Is there a gap in a qubit chain with the moves 1001 ↔ 1010 and 1011 ↔ 1110?

Each site of an infinite chain has the states |0⟩, |1⟩, and H = Σhᵢ, where hᵢ acts on 4 consecutive sites as 2P₁ + P₂ + 2P₃, with orthogonal projectors on
P₁: 3|1001⟩ − 2|1010⟩
P₂: |1011⟩ − 2|1110⟩
P₃: the span of |0001⟩, |0011⟩, |0100⟩
Bound Δ, the infimum of the positive spectrum over all finite defects and domain walls between zero-energy states.

All bounds are rounded outwards (lower ones down, upper ones up). The percentage width comes from the printed bounds, as does the percentage after “at least”, which is rounded down.

The moves conserve the count N(1). Up to period 3, the repeating patterns on which no term acts are 0 and 1.

Upper bounds. H maps a finite defect in such patterns only to other shapes and positions of it, and any positive level among these is at least Δ (z is the Bloch phase per step, tried at ±1). A search of hundreds of defects for low levels gave these examples:
- …000 101 000… and …000 1001 000… form a closed class, which stays in place. On it 13H = [[60,−12], [−12,96]]. Here the lowest level is (78 − 6√13)/13 ≤ 4.336.
- …000 111… cannot move. On it H = 4.
- …111 0 111… only hops, in steps of 2. On it 5H = 5 − 2z − 2z⁻¹. At z = 1 this is 1/5.

On 5 sites, h₁+h₂ splits the strings on which it acts into connected classes:
00001 (and 6 more with this spectrum): 2
00011: 4
01001 01010 (and 1 more with this spectrum): [[44,−12], [−12,8]]/13, characteristic polynomial 13x² − 52x + 16, eigenvalues (26 − 6√13)/13, (26 + 6√13)/13
01011 01110 (and 3 more with this spectrum): [[1,−2], [−2,4]]/5, eigenvalues 0, 1
10010 10100: [[18,−12], [−12,34]]/13, characteristic polynomial 13x² − 52x + 36, eigenvalues (26 − 4√13)/13, (26 + 4√13)/13
11001 11010: [[18,−12], [−12,8]]/13, eigenvalues 0, 2

On 7 sites, h₁+h₂+h₃+h₄ has these lowest classes:
0010011 0010101: [[70,−12], [−12,8]]/13, characteristic polynomial 13x² − 78x + 32, eigenvalues (39 − √1105)/13, (39 + √1105)/13
0010110 0011100 (and 1 more with this spectrum): [[1,−2], [−2,14]]/5, characteristic polynomial 5x² − 15x + 2, eigenvalues (15 − √185)/10, (15 + √185)/10
0100111 0101011 0101101 0101110 0111001 0111010: [[350,−60,0,0,0,0], [−60,53,0,−26,0,0], [0,0,13,0,−26,0], [0,−26,0,65,0,−26], [0,0,−26,0,142,−60], [0,0,0,−26,−60,92]]/65, eigenvalues 0.0790, 0.319, 0.782, 1.39, …
0110011 0110101: [[44,−12], [−12,8]]/13, characteristic polynomial 13x² − 52x + 16, eigenvalues (26 − 6√13)/13, (26 + 6√13)/13
the 12 strings connected to 1001011: eigenvalues 0.119, 0.326, 0.712, 1.14, …
the 9 strings connected to 1001111: eigenvalues 0.106, 0.262, 0.455, 0.868, …
1100111 1101011 1101101 1101110 1111001 1111010: [[220,−60,0,0,0,0], [−60,53,0,−26,0,0], [0,0,13,0,−26,0], [0,−26,0,65,0,−26], [0,0,−26,0,142,−60], [0,0,0,−26,−60,92]]/65, eigenvalues 0.0777, 0.262, 0.744, 1.36, …

Lower bounds. Let εₘ be the least nonzero level of m consecutive terms with open ends. Terms more than 3 apart commute, so their products are ≥ 0, and ‖h‖ ≤ 2. Squaring the block and adding its translates, as Knabe did, then gives Δ ≥ (mεₘ − 3² × 2)/(m − 3), which no length below makes positive. More flexibly, a semidefinite program makes Σᵢⱼhᵢhⱼ/(m − |i − j|) − γΣhᵢ/m + Y⊗1 − 1⊗Y ≥ 0 on the block, where Y acts on the excited states of m − 1 terms, within each class of strings that they connect. Over all translates Y cancels and only distant products are missing, so H² ≥ γH and Δ ≥ γ.
m | largest matrix | εₘ ≥ | in the class of | unknowns in Y | γ | seconds
4 | 12 | 0.0776 | 1100111 | 79 | fails (≈ −0.41) | 0.06
5 | 21 | 0.0776 | 01100111 | 289 | fails (≈ −0.30) | 0.1
6 | 39 | 0.1056 | 011001111 | 993 | 0.199999 | 0.8
7 | 72 | 0.1075 | 1100111111 | – | not run | 0.1
8 | 135 | 0.1052 | 10011111111 | – | not run | 0.2
9 | 256 | 0.1052 | 100111111111 | – | not run | 0.4

What mattered at m = 6. Each version of that inequality is limited by a worst block state (uncertified), whose products at distance 0, 1, … add up to about the best γ, in units of its energy. With Y = 0 it has ≈0, ≈0, 67, <1, 5, 28% of its energy on successive terms, whereas Y forces equal shares.
version | % of its energy in the leading parts of h | products by distance | γ
Y = 0 | P₂: 71, P₃: 25, P₁: 4 | 1.289, 0.366, −0.576, −2.135, ≈0, ≈0 | none
no products beyond distance 3 | P₂: 100 | 1.000, ≈0, −0.800, ≈0 | 0.199999
full | P₂: 100 | 1.000, ≈0, −0.800, ≈0, ≈0, ≈0 | 0.199999

So 0.199999 ≤ Δ ≤ 1/5, a width of under 0.001% of the upper bound. The level ε₉ ≤ 0.1053, with 63, 1, 8, 22, 1, 4, <1, 1, ≈0% of its energy on successive terms, lies at least 47% below Δ: the ends put it inside the bulk gap.